Sturmian bounds for HeH₅⁶⁺ as a piece of the simple cubic lattice

Nuclei 1–6, of charges 2, 1, 1, 1, 1, 1, are fixed at (0,0,0), (0,1,0), (0,1,1), (1,1,1), (1,2,1) and (2,2,1). An electron in ℝ³, at distances r₁, …, r₆ from them, has H = −½Δ − 2/r₁ − 1/r₂ − … − 1/r₆ in atomic units. We enclose its ground energy E.

Bounds are rounded outwards (lower ones down, upper ones up), and the ratios Mv/v up for E's lower bound and down for its upper one. Gaps and percentages of −E come from the printed bounds.

The point group is C₁, and no two sites are equivalent. The table gives the distances Rᵢⱼ, the potential of the other charges Zⱼ, and ⟨H⟩ (rounded up) in each nucleus's own 1s orbital. Distances, overlaps and matrices are shown rounded, but used unrounded.
site | to 1 | to 2 | to 3 | to 4 | to 5 | to 6 | Σ Zⱼ/Rᵢⱼ | 1s energy
1 | 0 | 1 | 1.41 | 1.73 | 2.45 | 3 | 3.03 | −4.95
2 | 1 | 0 | 1 | 1.41 | 1.73 | 2.45 | 4.69 | −4.21
3 | 1.41 | 1 | 0 | 1 | 1.41 | 2.24 | 4.57 | −4.20
4 | 1.73 | 1.41 | 1 | 0 | 1 | 1.41 | 4.57 | −4.22
5 | 2.45 | 1.73 | 1.41 | 1 | 0 | 1 | 4.10 | −3.88
6 | 3 | 2.45 | 2.24 | 1.41 | 1 | 0 | 3.23 | −3.32
Site 1 gives E ≤ −4.95, and merging all 7 units of charge gives E ≥ −24.5.

In the inner product of −½Δ + k²/2, k/rᵢ = Σₙ Pᵢₙ/n, where Pᵢₙ projects on the n² Sturmians of shell n about site i (hydrogen orbitals, all with exponent k). So H ≥ −k²/2 exactly when K = Σ ZᵢPᵢₙ/n is at most k (Birman–Schwinger). Past shell N, replacing 1/n by 1/(N+1) raises K and gives a lower bound on E, while replacing it by 0 gives an upper bound. As Σₙ Pᵢₙ = 1, either leaves a finite matrix.

For N = 1, K ≤ 3.5 + ½Σ ZᵢPᵢ₁, and that sum's nonzero eigenvalues are those of Mᵢⱼ = S(Rᵢⱼ)Zⱼ, with the overlap S(R) = (1+kR)e^(−kR). For a positive v, the top one lies between the least and greatest (Mv)ᵢ/vᵢ (Collatz–Wielandt). At k = 4.6, S(1) = 0.056, S(1.41) = 0.011, S(1.73) = 0.0031 and the rest are under 0.0005. Here are M and a v:
M | 1 | 2 | 3 | 4 | 5 | 6 | v | Mv/v
1 | 2 | 0.056 | 0.011 | 0.003 | <0.001 | <0.001 | 1 | 2.071
2 | 0.113 | 1 | 0.056 | 0.011 | 0.003 | <0.001 | 1 | 1.184
3 | 0.022 | 0.056 | 1 | 0.056 | 0.011 | <0.001 | 1 | 1.147
4 | 0.006 | 0.011 | 0.056 | 1 | 0.056 | 0.011 | 1 | 1.142
5 | <0.001 | 0.003 | 0.011 | 0.056 | 1 | 0.056 | 1 | 1.128
6 | <0.001 | <0.001 | <0.001 | 0.011 | 0.056 | 1 | 1 | 1.069
So K ≤ 3.5 + 2.071/2 ≤ 4.6, and E ≥ −10.58.
For the upper bound, K ≥ Σ ZᵢPᵢ₁. At k = 2.3, S(1) = 0.331, S(1.41) = 0.164, S(1.73) = 0.093, S(2.24) = 0.036, S(2.45) = 0.024 and S(3) = 0.0080. Here are M and a v:
M | 1 | 2 | 3 | 4 | 5 | 6 | v | Mv/v
1 | 2 | 0.331 | 0.164 | 0.093 | 0.024 | 0.008 | 6 | 2.337
2 | 0.662 | 1 | 0.331 | 0.164 | 0.093 | 0.024 | 4 | 2.346
3 | 0.329 | 0.331 | 1 | 0.331 | 0.164 | 0.036 | 3 | 2.374
4 | 0.186 | 0.164 | 0.331 | 1 | 0.331 | 0.164 | 2 | 2.547
5 | 0.047 | 0.093 | 0.164 | 0.331 | 1 | 0.331 | 1 | 2.810
6 | 0.016 | 0.024 | 0.036 | 0.164 | 0.331 | 1 | 0 | –
So K reaches 2.337 ≥ 2.3, and E ≤ −2.645.

More shells, with k tuned, give these bounds in interval arithmetic.
N | functions | tail 7/(N+1) | lower | upper | gap/(−E) | time
1 | 6 | 7/2 | −10.2 | −2.7 | 137% | 20 ms
2 | 30 | 7/3 | −6.94 | −3.92 | 55% | 20 ms
3 | 84 | 7/4 | −5.98 | −4.73 | 23% | 30 ms
4 | 180 | 7/5 | −5.68 | −5.14 | 9.9% | 50 ms
6 | 546 | 1 | −5.54 | −5.40 | 2.6% | 0.2 s
8 | 1224 | 7/9 | −5.510 | −5.453 | 1.0% | 1.0 s
9 | 1710 | 7/10 | −5.504 | −5.464 | 0.73% | 2.6 s
From N = 6 to 9 the gap falls like N^−3.1. The upper bound passes site 1's −4.95 by N = 4. An uncertified Ritz calculation in 303 Gaussians gives −5.489.

A cut only misprices the weight beyond it. Here, uncertified, are the N = 9 trial state's weights ⟨Pᵢₙ⟩ in percent, the Gaussians' ⟨1/rᵢ⟩ = −∂E/∂Zᵢ, and the same derivative of the N = 2 lower bound.
site | n=1 | 2 | 3 | 4 | 5 | 6 | 7 | n>7 | ⟨1/rᵢ⟩ | at N=2
1 | 38.5 | 28.1 | 20.6 | 8.9 | 2.3 | 0.7 | 0.3 | 0.6 | 1.39 | 3.33
2 | 28.8 | 42.6 | 20.5 | 4.2 | 1.7 | 0.7 | 0.3 | 1.2 | 1.25 | 1.41
3 | 21.6 | 37.8 | 26.3 | 7.9 | 2.6 | 1.2 | 0.6 | 2.0 | 1.10 | 1.22
4 | 14.5 | 27.6 | 29.5 | 17.3 | 4.8 | 2.2 | 1.1 | 3.0 | 0.924 | 1.16
5 | 4.2 | 12.9 | 24.1 | 25.9 | 16.2 | 6.9 | 3.1 | 6.7 | 0.639 | 1.14
6 | 0.5 | 3.2 | 10.5 | 20.3 | 24.8 | 19.0 | 8.8 | 12.9 | 0.448 | 1.14
So ⟨−½Δ⟩ ≈ −5.489 + 2×1.39 + 1.25 + 1.10 + 0.924 + 0.639 + 0.448 ≈ 1.7. Cutting only some sites from 6 shells to 2 drops the lower bound from −5.537 to −5.871 for {6} (6.1% of −E), −5.775 for {5} (4.4%), −5.662 for {4} (2.3%), −5.613 for {1} (1.4%), −5.611 for {3} (1.4%) and −5.578 for {2} (0.75%).

Multiplying every length by t, at N = 6, with the nuclear repulsion U ≥ 13.60/t:
t | E | gap/(−E) | E + U at least
0.25 | [−13.044, −13.017] | 0.21% | 41.3
0.5 | [−8.774, −8.728] | 0.53% | 18.4
0.75 | [−6.725, −6.648] | 1.2% | 11.4
1 | [−5.54, −5.40] | 2.6% | 8.06
1.25 | [−4.81, −4.55] | 5.7% | 6.07
1.5 | [−4.37, −3.93] | 11% | 4.69
2 | [−3.97, −3.13] | 27% | 2.83
E rises with t (Lieb–Simon), so each row's lower bound holds out to the next, starting from −24.5 at t = 0. That keeps E + U above He⁺'s −2 for all t ≤ 2.